Ground state of 13 particles with the inverse-cube repulsion 1/r³ in a 2D harmonic trap

13 identical classical particles move in 2 dimensions, each with the energy U = ρ²/2 at distance ρ from the centre. Each of the 78 pairs adds v = 1/r³, with r the straight-line distance. Enclose the lowest energy E₀ over all configurations.

Bounds, including the cost of any other n, are rounded outwards (lower ones down, upper ones up). Gaps come from the printed bounds.

The tangent in r² at r = 2.09 gives v ≥ 0.27384 − 0.037615r² (rounded outwards). As Σ_pairs r² ≤ 13 Σρ², each particle is left with U − 0.488995ρ² ≥ 0, and E₀ ≥ 21.3. A regular 13-gon at ρ = 2.02 has the distances 0.967, 1.877, 2.679, 3.325, 3.777, 4.011. Unrounded, they give v = 1.11, 0.151, 0.0520, 0.0272, 0.0186, 0.0155, with U = 2.0402, so E₀ ≤ 44.4.

The best of 600 numerical descents (one mirror line), with its particles grouped by ρ, and with distances and energies from the unrounded positions:
particles | ρ | azimuths φ (°) | nearest r | ΣU | Σv within
4 | 0.84 to 0.87 | 41 129 221 312 | 1.2 | 1.44313 | 2.71730
9 | 1.91 to 2.16 | 0 41 81 121 161 200 241 280 320 | 1.29 to 1.37 | 18.60050 | 4.15438
Pairs between rows add 6.49074. The total, verified and rounded up, gives E₀ ≤ 33.407.

Let K(x, x′) = Σ_m K_m(ρ, ρ′) cos m(φ − φ′). If each K_m is a positive semidefinite form in a few functions of ρ, then Σ_ij K, with i = j included, is a sum of squares. Subtracting it and sharing the one-body terms among the pairs gives E₀ ≥ 78 min [v − 2K(x, x′) + W(x) + W(x′)] with W = [U − K(x, x)]/12. With functions adapted to the trial configuration above, a semidefinite program picks K at sampled positions, and the minimum is then bounded rigorously on small cells, and far out by the growth of U. Its dual, the relaxed optimum, is a pair distribution that no configuration need have. The table gives its (uncertified) particle count and mean ρ in zones cut midway between the rows above. Gaps are relative to 13a|v′(a)| = 17.8, with a = 1.30 the median nearest distance.
functions for m = 0, 1, … | relaxed optimum | lower bound | gap | seconds
3 1 1 1 | 10.23 at 1.09, 2.77 at 2.3 | 24.50 | 50% | 6.0
4 2 2 1 1 | 4.64 at 0.87, 8.36 at 1.88 | 29.97 | 19% | 4.6
5 3 3 2 2 2 1 1 | 3.85 at 0.83, 9.15 at 1.96 | 32.717 | 3.9% | 5.4
6 5 4 4 4 3 3 2 2 1 1 1 | 3.97 at 0.85, 9.03 at 2.02 | 33.336 | 0.40% | 9.2
8 7 6 6 5 5 5 4 4 3 3 2 2 2 1 1 1 | 4 at 0.85, 9 at 2.03 | 33.374 | 0.19% | 10

A harmonic costs nothing on a thin ring where its own sum vanishes. On the trial's largest row, the unrounded angles give Σ_ij cos m(φ − φ′) = 0.001, 5×10⁻⁷, 0.0002, 0.02, 0.04, 0.0003, 6×10⁻⁵, 0.1, 80.54, 0.15, 1×10⁻⁵, 0.005, 0.2, 0.3 for m = 1 to 14. Of the best kernel's gap of 0.033 (with shares from unrounded values), 21% is the trial's Σ_ij K, led by m = 1 (8%) and m = 4 (7%). Passing from sampled positions to whole cells loses 40%, and the rest is pairs above the minimum.

The number n of particles with ρ < 1.375 is 4 in the trial and 4 in the best kernel's relaxed optimum. Once n is fixed, pairs with two, one or no particles there can have separate minima. For n = 4 a new kernel gives 6 × 0.427426 + 36 × 0.42805 + 36 × 0.427888 ≥ 33.378. One more kernel is made for n = 0 to 3 together and one for n = 5 to 13 together (33 s in all), and each n takes the best bound from any kernel, the earlier ones included:
n | E, at least
0 to 1 | 33.974
2 | 33.761
3 | 33.528
4 | 33.378
5 | 33.524
6 | 33.699
7 to 13 | 33.870
Every ground state thus has n = 4, and any other n costs at least 0.11 more. In all, 33.378 ≤ E₀ ≤ 33.407, a gap of 0.16% against the tangent's 68%.